Cluster expansion of a lattice gas on the sawtooth chain: how to share the energy among clusters

The infinite sawtooth chain has sites (0,0) of type A and (1,1) of type B, repeated with period (2,0), with metric R² = x² + y². Each site has an occupation n = 0 or 1, and H = Σ V nᵢnⱼ + Σ W nᵢnⱼnₖ − Σ μ nᵢ, counting each pair once, with couplings labelled by symmetry class. W₁ acts on every image of the right triangle (0,0), (2,0), (1,1) (1/2 per site). W₂ acts on every image of the right triangle (0,0), (−1,1), (1,1) (1/2 per site).

class | R² | example | pairs per site
1 | 2 | (0,0) to (1,1), A–B | 1
2 | 4 | (0,0) to (2,0), A–A | 1/2
2′ | 4 | (−1,1) to (1,1), B–B | 1/2

Bound the ground-state energy per site, E₀, for (V₁, V₂, V₂′, W₁, W₂, μ) = (4, 3, 3, −2, 1, 11), (4, 1, 2, 1, −1, 9) and (4, 2, 2, 1, 1, 4).

With spatial averages θ = ⟨n⟩, P = ⟨nᵢnⱼ⟩ and T = ⟨nᵢnⱼnₖ⟩, the energy per site is E = V₁P₁ + (1/2)V₂P₂ + (1/2)V₂′P₂′ + (1/2)W₁T₁ + (1/2)W₂T₂ − (1/2)μθ_A − (1/2)μθ_B. If a cluster's energy ε averages to E over its symmetry images, then E₀ ≥ min ε. Equal shares divide each coefficient by the number of such terms in the cluster. Optimized shares, from a linear program, move weight between terms that are congruent under the lattice's symmetries. Consistent marginals also allow differences of congruent products that are not in H, which average to zero too. Every bound is checked exactly on all states. The clusters need not be nested, and a site's letter also stands for its value.

sites | cluster | terms in θ_A, θ_B, P₁, P₂, P₂′, T₁, T₂ | states up to symmetry
5 | a (−2,0), b (0,0), c (2,0), d (−1,1), e (1,1) | 3, 2, 4, 2, 1, 2, 1 | 20
7 | a (−2,0), b (0,0), c (2,0), d (−3,1), e (−1,1), f (1,1), g (3,1) | 3, 4, 6, 2, 3, 2, 3 | 72
9 | a (−2,0), b (0,0), c (2,0), d (4,0), e (−3,1), f (−1,1), g (1,1), k (3,1), l (5,1) | 4, 5, 8, 3, 4, 3, 4 | 272
11 | a (−4,0), b (−2,0), c (0,0), d (2,0), e (4,0), f (6,0), g (−3,1), k (−1,1), l (1,1), m (3,1), o (5,1) | 6, 5, 10, 5, 4, 5, 4 | 1056

The 5-site cluster can be checked by hand. The table below lists its states up to symmetry, with their sums of the terms in θ_A, θ_B, P₁, P₂, P₂′, T₁, T₂, and their energies.
For (4, 3, 3, −2, 1, 11), equal shares for (θ_A, θ_B, P₁, P₂, P₂′, T₁, T₂) are (−11/6, −11/4, 1, 3/4, 3/2, −1/2, 1/2), which gives ε₁ ≥ −17/3. Adding (5/24)(ad + ce) − (5/24)(bd + be), which averages to 0, gives ε₁′ ≥ −21/4.
For (4, 1, 2, 1, −1, 9), equal shares are (−3/2, −9/4, 1, 1/4, 1, 1/4, −1/2), which gives ε₂ ≥ −9/2. Adding (1/6)(ad + ce) − (1/6)(bd + be), which averages to 0, gives ε₂′ ≥ −25/6.
For (4, 2, 2, 1, 1, 4), equal shares are (−2/3, −1, 1, 1/2, 1, 1/4, 1/2), which gives ε₃ ≥ −5/3. Adding (1/3)(a + c) − (2/3)b, which averages to 0, gives ε₃′ ≥ −4/3.

abcde | sums of its terms | 12ε₁ | 24ε₁′ | 4ε₂ | 12ε₂′ | 12ε₃ | 12ε₃′
00000 | 0, 0, 0, 0, 0, 0, 0 | 0 | 0 | 0 | 0 | 0 | 0
00001 | 0, 1, 0, 0, 0, 0, 0 | −33 | −66 | −9 | −27 | −12 | −12
00011 | 0, 2, 0, 0, 1, 0, 0 | −48 | −96 | −14 | −42 | −12 | −12
00100 | 1, 0, 0, 0, 0, 0, 0 | −22 | −44 | −6 | −18 | −8 | −4
00101 | 1, 1, 1, 0, 0, 0, 0 | −43 | −81 | −11 | −31 | −8 | −4
00110 | 1, 1, 0, 0, 0, 0, 0 | −55 | −110 | −15 | −45 | −20 | −16
00111 | 1, 2, 1, 0, 1, 0, 0 | −58 | −111 | −16 | −46 | −8 | −4
01000 | 1, 0, 0, 0, 0, 0, 0 | −22 | −44 | −6 | −18 | −8 | −16
01001 | 1, 1, 1, 0, 0, 0, 0 | −43 | −91 | −11 | −35 | −8 | −16
01011 | 1, 2, 2, 0, 1, 0, 1 | −40 | −90 | −14 | −46 | 10 | 2
01100 | 2, 0, 0, 1, 0, 0, 0 | −35 | −70 | −11 | −33 | −10 | −14
01101 | 2, 1, 2, 1, 0, 1, 0 | −50 | −100 | −11 | −33 | 5 | 1
01110 | 2, 1, 1, 1, 0, 0, 0 | −56 | −117 | −16 | −50 | −10 | −14
01111 | 2, 2, 3, 1, 1, 1, 1 | −47 | −99 | −14 | −44 | 23 | 19
10100 | 2, 0, 0, 0, 0, 0, 0 | −44 | −88 | −12 | −36 | −16 | −8
10101 | 2, 1, 1, 0, 0, 0, 0 | −65 | −125 | −17 | −49 | −16 | −8
10111 | 2, 2, 2, 0, 1, 0, 0 | −68 | −126 | −18 | −50 | −4 | 4
11100 | 3, 0, 0, 2, 0, 0, 0 | −48 | −96 | −16 | −48 | −12 | −12
11101 | 3, 1, 2, 2, 0, 1, 0 | −63 | −126 | −16 | −48 | 3 | 3
11111 | 3, 2, 4, 2, 1, 2, 1 | −54 | −108 | −14 | −42 | 36 | 36

For (4, 3, 3, −2, 1, 11), take vacancies only where x ≡ 1 mod 4 (4-site cell). Its moments (θ_A, θ_B, P₁, P₂, P₂′, T₁, T₂) are (1, 1/2, 1/2, 1, 0, 1/2, 0), so E₀ ≤ −21/4. The table gives a lowest state of each cluster under equal shares, and its lower bounds. Gaps, in brackets, are relative to the ordering energy (a uniformly random configuration’s energy minus this one’s), −61/16 + 21/4 = 23/16. Consistent marginals gain nothing over optimized shares on these clusters.

sites | lowest state | equal | optimized
5 | 10111 | −17/3 (29%) | −21/4
7 | 1111001 | −65/12 (12%) | −21/4
9 | 111110101 | −169/30 (27%) | −21/4
11 | 11111110101 | −11/2 (17%) | −21/4

So E₀ = −21/4. On 5 sites equal shares pick 10111, which, averaged over the cluster's symmetries, gives ⟨bd⟩ = 0 but ⟨ad⟩ = 1, although these are congruent.

For (4, 1, 2, 1, −1, 9), take vacancies only where x ≡ 0 mod 3 (6-site cell). Its moments are (2/3, 2/3, 1/3, 1/3, 1/3, 0, 0), so E₀ ≤ −25/6. Gaps, in brackets, are relative to the ordering energy, −25/8 + 25/6 = 25/24. Consistent marginals gain nothing over optimized shares on these clusters.

sites | lowest state | equal | optimized
5 | 10111 | −9/2 (32%) | −25/6
7 | 1111001 | −59/12 (72%) | −25/6
9 | 111110001 | −24/5 (61%) | −25/6
11 | 10110111011 | −22/5 (22%) | −25/6

So E₀ = −25/6.

For (4, 2, 2, 1, 1, 4), take particles only where x ≡ 0 mod 3 (6-site cell). Its moments are (1/3, 1/3, 0, 0, 0, 0, 0), so E₀ ≤ −4/3. Gaps, in brackets, are relative to the ordering energy, −3/8 + 4/3 = 23/24. Consistent marginals gain nothing over optimized shares on these clusters.

sites | lowest state | equal | optimized
5 | 00110 | −5/3 (35%) | −4/3
7 | 0101001 | −5/3 (35%) | −4/3
9 | 011010001 | −22/15 (14%) | −4/3
11 | 00100110010 | −22/15 (14%) | −4/3

So E₀ = −4/3. On 5 sites equal shares pick 00110, which gives ⟨b⟩ = 0 but ⟨a⟩ = 1/2.

The linear programs for the two largest clusters took 0.1 s on 9 sites and 0.6 s on 11 sites.